Stretching zero-point energy of HCP

Consider the 2 bonds of HCP, leaving out all other motion: 1 is C–P (1.533 Å, a = 1.73 Å⁻¹); 2 is C–H (1.071 Å, a = 1.9 Å⁻¹). With Δrᵢ a bond's extension and aᵢ its Morse parameter, let xᵢ = aᵢΔrᵢ ∈ ℝ, pᵢ = −i∂/∂xᵢ and yᵢ = 1 − exp(−xᵢ). Wilson's kinetic matrix and B3LYP/def2-TZVPP force constants, rounded and without couplings under 0.4%, give symmetric matrices g and f. In cm⁻¹, H = p·gp + y·fy, with

p·gp = 5.83p₁² + 65.5p₂² − 9.2p₁p₂,
y·fy = 83700y₁² + 42500y₂² − 2000y₁y₂.

Bound its lowest eigenvalue E. All claims are about this model, not about experiment.

Bounds, including any figure marked "at least" or "at most", are rounded outwards (lower ones down, upper ones up); within lower bounds, ε and d·η/2 are rounded up, and the bonds' energies down. The percentages below come from the printed numbers.

Uncoupled, each bond would be a Morse oscillator with energy √(gᵢᵢfᵢᵢ) − gᵢᵢ/4, in all 697.092 + 1652.082 = 2349.174. Since |2gᵢⱼpᵢpⱼ| ≤ ε(gᵢᵢpᵢ² + gⱼⱼpⱼ²) for ε = |gᵢⱼ|/√(gᵢᵢgⱼⱼ), and likewise for f, paying for the cross terms leaves the shares (0.764, 0.764) of the gᵢᵢ and (0.983, 0.983) of the fᵢᵢ. So E ≥ 604.25 + 1433.39 = 2037.64, and with one quantum in bond 1 the next level is at least 3239.47.

Completing a square with any vector field F(x) gives p·gp ≥ div F − F·g⁻¹F. Take F = N(y − η) for a matrix N with diagonal d, so that div F = Σdᵢ(1 − yᵢ), and put η = f⁻¹d/2. What remains is a quadratic form, and

E ≥ tr N − d·η/2 whenever f − Nᵀg⁻¹N ⪰ 0.

For N = diag(558.1, 1520.1) that matrix has the pivots 27100, 5.45, and E ≥ 2078.2 − 14.65. The choice N = √(gf) makes the matrix vanish. Its trace is half the sum of the harmonic frequencies 1347.2, 3362.9, which before their rounding is at least 2355.015. It has d = (690.08, 1664.93) and η = (0.00436, 0.0197), whose unrounded values give d·η/2 ≤ 17.895. A rounded version that passes the test exactly is N = [690.08, −85.49; −191.3, 1664.93], which gives 2337.115.

From above, take the product of exp(−bᵢ(1 − mᵢ)xᵢ + bᵢyᵢ), with b = (119.8, 25.47) and means ⟨y⟩ = m = (0.00441, 0.0197). Its energy is 1165.39 (kinetic) + 1165.67 (variances) + 17.95 (m·fm). Ritz's method multiplies it by polynomials in y. Each distance below is to the best opposite bound, 2337.15966 or 2337.16036, relative to the anharmonic correction 17.895.

method | bound | distance | time
N diagonal | ≥ 2063.55 | 1530% | 20 ms
N full (4 entries) | ≥ 2337.120 | 0.23% | 2 ms
degree 0 (1 function) | ≤ 2349.1 | 67% | 10 ms
degree 2 (6 functions) | ≤ 2337.37 | 1.2% | 10 ms
degree 4 (15 functions) | ≤ 2337.1640 | 0.024% | 20 ms
degree 6 (28 functions) | ≤ 2337.16036 | 0.0039% | 20 ms

Temple's inequality, with the variance 0.6229 at degree 6 and the next level's bound 3239.47, gives E ≥ 2337.15966. That beats the full N. So 2337.15966 ≤ E ≤ 2337.16036 for HCP, and the uncoupled value is too high by at least 12.

Relative to the diagonal, bonds 1 and 2 are coupled by −0.235 in g and −0.017 in f, and their y's have correlation −0.101 in the Ritz state. Ignoring it costs at most 280 from below (N diagonal) and at most 12 from above (a product).

For other masses, recalculate the full N, and the Ritz value at degree 6 with b and m adapted to the new g. A deuteron on bond 2 makes g₂₂ = 35.33 and 1892.414 ≤ E ≤ 1892.479.

Gaps and ratios use the printed bounds unless stated. Intermediate decimals and uncertified values are each rounded from full precision. The final lower bound is from Temple's inequality. The rounded N that is printed proves less.